Torsional levels of 2,2,2-trichloroethanol

Let φ be the C–C–O–H dihedral angle of 2,2,2-trichloroethanol (SMILES OCC(Cl)(Cl)Cl). In cm⁻¹, on 2π-periodic functions,

H = −F d²/dφ² + V, F = 20.6, V = 600 − 275 cos φ + 386 cos 2φ + 244 cos 3φ + 46 cos 4φ + 11 cos 5φ.

V was fitted to MP2/def2-TZVP energies along a relaxed scan (rms error 3 cm⁻¹), and F to the inverse reduced moment of inertia; the rounded numbers define H. Let E₀ < E₁ < … be the levels whose states are even in φ. Bound the ground level E₀ and the spacings above it, and find what they prove about the shape of 2,2,2-trichloroethanol. All claims are about this model, not about experiment.

Bounds, including derived ones, the tabulated min U and any figure marked "at least", are rounded outwards (lower ones down, upper ones up). Percentages come from the printed numbers.

Between 0° and 180°, V peaks at 0° (1012.0) and 180° (1052.0). The well at 64° has V = 0.43 and V″ = 3191.0, so its harmonic quantum is √(2·20.6·3191.0) = 362.59 and its harmonic ground level 181.73.

For any S(φ), Barta's inequality with exp S gives E₀ ≥ min U, where U = V − 20.6(S″ + S′²). A cosine series S makes U a polynomial in cos φ, whose minimum is checked by Sturm's theorem.

S = 3.2 cos φ − 1.7 cos 2φ gives U ≈ 375.5 + 15.0 cos φ + 351.4 cos 2φ + 19.9 cos 3φ + 165.1 cos 4φ + 11.0 cos 5φ, with the minima 110.4 at 60° and 122.7 at 118°.

S = 1.037 cos φ − 0.844 cos 2φ − 0.596 cos 3φ gives a U with the minima 153.1 at 53° and 153.0 at 82°.

S = 2.869 cos φ − 2.1445 cos 2φ − 0.092 cos 3φ − 0.182 cos 4φ gives a U with the minima 161.97 at 51°, 161.99 at 78° and 162.07 at 134°.

cosines in S | best min U found | distance to the upper bound 171.756758, relative to the zero-point energy 171 | time
1 | 0.4 | 100% | 70 ms
2 | 110.3 | 36% | 100 ms
3 | 153.0 | 11% | 100 ms
4 | 161.9 | 5.8% | 200 ms
6 | 168.8 | 1.7% | 300 ms
8 | 170.6 | 0.68% | 400 ms
12 | 171.46 | 0.17% | 900 ms

Excited levels need another argument. Keep cos mφ for m ≤ M. Within the omitted waves H ≥ 20.6m², and only the first 5 of them couple back, so a finite matrix bounds every level from below. That floor passes E₁ only from m ≈ √(490.4/20.6) = 4.9. The upper ends are Ritz values, and the results after this table use M = 18. Rows that would repeat the one above are left out.

M | E₀ | E₁ | time
4 | [139, 197] | [376, 540] | 6 ms
6 | [171.45, 172.43] | [472, 507] | 7 ms
8 | [171.70, 171.89] | [490.0, 491.3] | 8 ms
10 | [171.7557, 171.7612] | [490.405, 490.419] | 10 ms
12 | [171.756755, 171.756773] | [490.4076, 490.4092] | 10 ms
14 | [171.756757, 171.756760] | [490.407891, 490.407899] | 10 ms
16 | [171.756757, 171.756758] | [490.407892, 490.407893] | 10 ms

In this table Barta's bound with 4 cosines is passed at M = 6. The lowest harmonic level, 181.73, is too high by at least 9.9.

With E₁ in [490.407892, 490.407893], the spacing E₁ − E₀ is 318.65 to 318.66. The same truncation works in the other sector, where the bounds are subtracted before rounding. Among sin mφ, the lowest level is 0.081681 to 0.081682 above E₀. E₀ is about 840.2 below the lowest peak, at 0°.

Gaps and ratios use the printed bounds unless stated. Intermediate decimals and uncertified values are each rounded from full precision, but the harmonic levels use the printed ones.